Rydberg blockade on an 8-site patch of the square lattice, at detuning Δ = 6

8 atoms sit on a square grid of spacing 1 (dots are empty):
  .  .  .  1
  .  2  3  4
  .  5  6  .
  7  8  .  .
A radius of 1.2 blockades 8 pairs: 1–4, 2–3, 2–5, 3–4, 3–6, 5–6, 5–8, 7–8. No such pair may be doubly excited. In units of half the Rabi frequency, H = −Σ σˣᵢ − Δk on the allowed configurations, where k counts excited atoms and Δ = 6. Bound the lowest energy E₀.

Bounds, including those on Hψ/ψ, ⟨k⟩ and the cliques' levels, are rounded outwards (lower ones down, upper ones up). Widths come from the printed bounds.

Keeping the blockade only inside the cliques {1,4}, {2,5}, {3,6}, {7,8} enlarges the space, which can only lower the energy. Each clique is then a superatom whose drive grows as √size, with lowest level −(6 + √(36 + 4×2))/2 > −6.317, so E₀ ≥ −4×6.317 = −25.268.

Off-diagonal elements are ≤ 0, so E₀ ≥ min Hψ/ψ for any ψ > 0 (Barta). The N(k) configurations with k excitations leave at most F(k) atoms free to be excited. Take ψ = 3.1ᵏ. Then Hψ/ψ (last column) is lowest for an excited set that leaves the most free:
k | N | such a set | its free atoms | F | −k/3.1 − 6k − 3.1F ≥
0 | 1 | {} | {1…8} | 8 | −24.8
1 | 8 | {1} | {2,3,5,6,7,8} | 6 | −24.93
2 | 20 | {1,7} | {2,3,5,6} | 4 | −25.05
3 | 18 | {1,2,6} | {7,8} | 2 | −25.17
4 | 5 | {1,2,6,7} | {} | 0 | −25.3
So this ψ gives E₀ ≥ −25.30. From above, ψ = 5.4ᵏ weights the rows by N×29.16ᵏ, mostly k = 3 (10.9%) and k = 4 (88.6%). The unrounded weights give ⟨k⟩ ≥ 3.88206, so E₀ ≤ −(6 + 2/5.4)⟨k⟩ ≤ −24.73.

Now let ψ be any function of k. Barta gives E₀ ≥ −25.27 if every ratio r(k) = ψ(k+1)/ψ(k) has F(k)r(k) ≤ 25.27 − 6k − k/r(k−1). Rounding each down:
  r(0) = 25.27/8 → 3.158
  r(1) = (25.27 − 6 − 1/3.158)/6 → 3.158
  r(2) = (25.27 − 12 − 2/3.158)/4 → 3.159
  r(3) = (25.27 − 18 − 3/3.159)/2 → 3.16
and finally 25.27 − 24 − 4/3.16 ≈ 0.0042 ≥ 0. This is a tridiagonal eigenproblem with squared off-diagonals (k+1)F(k) = 8, 12, 12, 8. Rayleigh's upper bound replaces F(k) by its mean (k+1)N(k+1)/N(k), giving 8, 2²×20/8 ≈ 10.0, 3²×18/20 ≈ 8.10, 4²×5/18 ≈ 4.44.

Barta's and Rayleigh's bounds, each optimized separately, with parameters counted after symmetry and widths relative to the 0.95796 that driving provably gains below −24:
  ψ(k), from the two tridiagonal eigenvalues (4 parameters): [−25.2665, −24.7324], 56%
  a factor per excited atom (4 parameters): [−25.2665, −24.9579], 32%
  × a function of k (7 parameters): [−25.0599, −24.9579], 11%
  × a factor per free atom (10 parameters): [−24.95832, −24.95794], 0.040%
  × pair factors at distance 2 in the blockade graph (12 parameters): [−24.95810, −24.95794], 0.017%
  eigenvector (all 52 configurations): [−24.95797, −24.95796]

Eigenvectors also give E₀ ≥ −23.9961 at Δ = 5.75 and −25.9226 at 6.25. By concavity in Δ, the ground state's ⟨k⟩ lies between 4(24.95796 − 23.9961) = 3.84744 and 4(25.9226 − 24.95796) = 3.85856. So a measurement finds one of the 5 maximum independent sets with probability ≥ ⟨k⟩ − 3 ≥ 0.84744 (numerically 0.86).